Ground-state energy in 4 dimensions of jellium with the softened repulsion 1/(r² + 1)

Identical classical particles lie in 4 dimensions at mean density 1, with the pair energy v(r) = 1/(r² + 1). A uniform neutralizing background removes the k = 0 Fourier component. Bound e₀, the infimum of the energy per particle e over all periodic configurations, with any cell and any number of particles in it.

Bounds are rounded outwards (lower ones down, upper ones up). Gaps come from the printed bounds, and shares of the slack are rounded so that they add up.

The potential is a mixture of Gaussians, v = ∫ exp(−τr²) dμ with dμ = exp(−τ) dτ. Each is positive and has a positive transform, so it contributes at least the larger of 0 and [(π/τ)² − 1]/2, before the background is subtracted. So split v at τ = π into the narrow part s and the wide part w, with ŵ(k) = ∫₀^π (π/τ)² exp(−π²k²/τ) dμ. Poisson summation gives
e = b + ½ Σ n s(r) + ½ Σ m ŵ(k),
where n is the mean number of partners at distance r, m ≥ 0 is the Bragg intensity at |k| > 0 (1 for each reciprocal vector of a lattice), and transforms use exp(−2πik·x). Both sums are nonnegative, as in Onsager's argument, so e₀ ≥ b = [−ŝ(0) − w(0)]/2 ≈ (−0.0281197 − 0.9567861)/2, which rounds down to −0.4924529.

Crystals, with both sums taken over all shells and their tails bounded:
crystal | first two r (n) | ½ Σ n s | first two k (m) | ½ Σ m ŵ | e, at most
D₄ | 1.189 (24), 1.682 (24) | 0.002546 | 1.189 (24), 1.682 (24) | 0.007833 | −0.482073
A₄* | 1.094 (10), 1.34 (20) | 0.0028552 | 1.156 (20), 1.636 (30) | 0.0090576 | −0.480540
A₄ | 1.156 (20), 1.636 (30) | 0.002808 | 1.094 (10), 1.34 (20) | 0.009684 | −0.479960
ℤ⁴ | 1 (8), 1.414 (24) | 0.004072 | 1 (8), 1.414 (24) | 0.016919 | −0.471461

The sums can't both be small. For any radial Schwartz function g, Σ n g(r) − Σ m ĝ(k) = ĝ(0) − g(0), so g ≤ s and ĝ ≥ −ŵ give Cohn and Kumar's bound e₀ ≥ b + [ĝ(0) − g(0)]/2. One shell, the same in r and k, satisfies this identity for every cubic in x = πr² times e⁻ˣ if x² − 6x + 6 = 0 and n = m = eˣ/(x − 1). The larger root is x = 4.732, so r = 1.2273 and n = 30.42. A cubic can thus gain at most (30.42/2)(0.0001519 + 0.0004437), which rounds up to 0.00906. With x = πr² and y = πk², the transform takes x, x², x³ times e⁻ˣ to 2 − y, 6 − 6y + y², 24 − 36y + 12y² − y³ times e⁻ʸ. So
g = (−0.034 − 0.000569x + 0.00755x² − 0.00109x³) e⁻ˣ has
ĝ = (−0.015998 − 0.005491y − 0.00553y² + 0.00109y³) e⁻ʸ.
Interval arithmetic proves both inequalities for this pair, which gains 0.009001: e₀ ≥ −0.4835.

Optimized polynomials, verified in the same way. Gaps are relative to the correlation energy, 0.4821, by which the upper bound undercuts the 0 of uncorrelated particles. The shells (uncertified) are the first with a weight over 0.001 in the relaxed optimum, the cheapest n, m ≥ 0 that obey Poisson's formula to that degree. No configuration need have them.
degree | r (n) | k (m) | lower bound | gap | seconds
3 | 1.227 (30.4) | 1.227 (30.4) | −0.48340 | 0.28% | 0.1
7 | 1.207 (26.9), 1.938 (101) | 1.206 (26.9), 1.938 (101) | −0.482654 | 0.12% | 0.2
11 | 1.204 (26.5), 1.904 (83.1) | 1.204 (26.5), 1.904 (83.1) | −0.482583 | 0.11% | 0.3
19 | 1.204 (26.4), 1.891 (76.1) | 1.204 (26.4), 1.891 (76.1) | −0.482561 | 0.10% | 0.3
31 | 1.204 (26.4), 1.89 (75.7) | 1.204 (26.4), 1.89 (75.7) | −0.482560 | 0.10% | 0.5
So −0.482560 ≤ e₀ ≤ −0.482073.

On the D₄ crystal, the slack n (s − g)/2 or m (ŵ + ĝ)/2 of the last g is shared as 3.7% at r = 1.189, 35.7% at r = 1.682, 6.4% at r = 2.06, 5.9% at k = 1.189, 40.8% at k = 1.682, 6.7% at k = 2.06 and 0.8% farther out.

With the g of degree 31, Σ n (s − g) is at most twice the gap of 0.000487 in any configuration at least as good as the best crystal here. For r ≤ 0.95, s − g ≥ 0.0013, so a particle averages at most 0.75 partners there, where an ideal gas has 4.0.